Squares of spin sums for a Heisenberg magnet on a square with a triangular roof

Site i has spin sᵢ and spin vector Sᵢ (ħ = 1). Enclose the lowest eigenvalue E₀ of
  (a) H = 2S₁·S₂ + S₁·S₄ + 2S₁·S₅ + S₂·S₃ + 2S₂·S₅ + S₃·S₄, with all spins 3/2
  (b) H = S₁·S₂ + S₁·S₄ + S₁·S₅ + S₂·S₃ + S₂·S₅ + S₃·S₄, with spin 2 on sites 1, 2, 3 and 4; 5/2 on site 5
  (c) H = S₁·S₂ + S₁·S₄ + S₁·S₅ + S₂·S₃ + S₂·S₅ + S₃·S₄, with all spins 5/2

Bounds are rounded outwards (lower ones down, upper ones up). Percentages come from the rounded numbers as printed, and those for product states are rounded up.

(a) Each Sᵢ² is a number, so any diagonal may be added to the matrix of couplings. The diagonal (3, 3, 2, 2, 2) makes it positive semidefinite:
  2H + 3S₁² + 3S₂² + 2S₃² + 2S₄² + 2S₅² = 2(S₁ + S₂ + S₅)² + (S₁ + S₄)² + (S₂ + S₃)² + (S₃ + S₄)².
So E₀ ≥ −[3·(15/4) + 3·(15/4) + 2·(15/4) + 2·(15/4) + 2·(15/4)]/2 = −45/2 = −22.5. Not every square can vanish:
  (S₁ + S₂ + S₅)² ≥ 3/4, as its spin is at least 1/2.
This adds [2·(3/4)]/2, and E₀ ≥ −87/4 = −21.75.

For an upper bound, take coherent spins in a plane, with sites 1 to 5 at 0°, 240°, 30°, 210°, 120°. Each bond gives its coupling times sᵢsⱼ times a cosine. Leaving out any zeros, ⟨H⟩ = (9/2)·(−1/2) + (9/4)·(−√3/2) + (9/2)·(−1/2) + (9/4)·(−√3/2) + (9/2)·(−1/2) + (9/4)·(−1) = −9 − 9√3/4 ≤ −12.8971. For classical vectors of lengths sᵢ the same identity gives H ≥ −27/2, so no product state is more than 4.7% deeper.

To do better, take the state with
  S₂ + S₄ (spin 3) and S₁ + S₃ (spin 3) coupled to spin 0, with scalar product −12
  S₅ᶻ = 3/2
In a group of sites at its largest spin p, Sᵢ acts as sᵢ/p times the group's spin, and an inner bond gives sᵢsⱼ. A bond between separate factors of the state gives ⟨Sᵢᶻ⟩⟨Sⱼᶻ⟩. This gives ⟨H⟩ = 2·(−3) − 3 − 3 − 3 = −15.

Hence −21.75 ≤ E₀ ≤ −15, a gap of 45% of the trial energy's depth below the spectrum's mean (at 0). Numerically (uncertified) E₀ ≈ −18.0382, so the lower bound has 55% of the slack.

(b) The diagonal (2, 2, 2, 2, 1) makes the couplings positive semidefinite:
  2H + 2S₁² + 2S₂² + 2S₃² + 2S₄² + S₅² = (S₁ + S₂ + S₅)² + (S₁ + S₄)² + (S₂ + S₃)² + (S₃ + S₄)².
So E₀ ≥ −[2·6 + 2·6 + 2·6 + 2·6 + 35/4]/2 = −227/8 = −28.375. Also
  (S₁ + S₂ + S₅)² ≥ 3/4, as its spin is at least 1/2.
This adds [3/4]/2, and E₀ ≥ −28.

For an upper bound, take coherent spins in a plane, with sites 1 to 5 at 0°, 120°, 330°, 180°, 240°. Then ⟨H⟩ = 4·(−1/2) + 4·(−1) + 5·(−1/2) + 4·(−√3/2) + 5·(−1/2) + 4·(−√3/2) = −11 − 4√3 ≤ −17.9282. For classical vectors the same identity gives H ≥ −153/8, so no product state is more than 6.7% deeper.

To do better, take the state with
  S₂ + S₄ (spin 4) and S₁ + S₃ (spin 4) coupled to spin 0, with scalar product −20
  S₅ᶻ = 5/2
This gives ⟨H⟩ = −5 − 5 − 5 − 5 = −20.

Hence −28 ≤ E₀ ≤ −20, a gap of 40% of the trial energy's depth below the spectrum's mean (at 0). Numerically E₀ ≈ −22.7628, so the lower bound has 65% of the slack.

(c) The diagonal (2, 2, 2, 2, 1) makes the couplings positive semidefinite:
  2H + 2S₁² + 2S₂² + 2S₃² + 2S₄² + S₅² = (S₁ + S₂ + S₅)² + (S₁ + S₄)² + (S₂ + S₃)² + (S₃ + S₄)².
So E₀ ≥ −[2·(35/4) + 2·(35/4) + 2·(35/4) + 2·(35/4) + 35/4]/2 = −315/8 = −39.375. Also
  (S₁ + S₂ + S₅)² ≥ 3/4, as its spin is at least 1/2.
This adds [3/4]/2, and E₀ ≥ −39.

For an upper bound, take coherent spins in a plane, with sites 1 to 5 at 0°, 120°, 330°, 180°, 240°. Then ⟨H⟩ = (25/4)·(−1/2) + (25/4)·(−1) + (25/4)·(−1/2) + (25/4)·(−√3/2) + (25/4)·(−1/2) + (25/4)·(−√3/2) = −125/8 − 25√3/4 ≤ −26.4503. For classical vectors the same identity gives H ≥ −225/8, so no product state is more than 6.4% deeper.

To do better, take the state with
  S₂ + S₄ (spin 5) and S₁ + S₃ (spin 5) coupled to spin 0, with scalar product −30
  S₅ᶻ = 5/2
This gives ⟨H⟩ = −15/2 − 15/2 − 15/2 − 15/2 = −30.

Hence −39 ≤ E₀ ≤ −30, a gap of 30% of the trial energy's depth below the spectrum's mean (at 0). Numerically E₀ ≈ −32.7570, so the lower bound has 69% of the slack.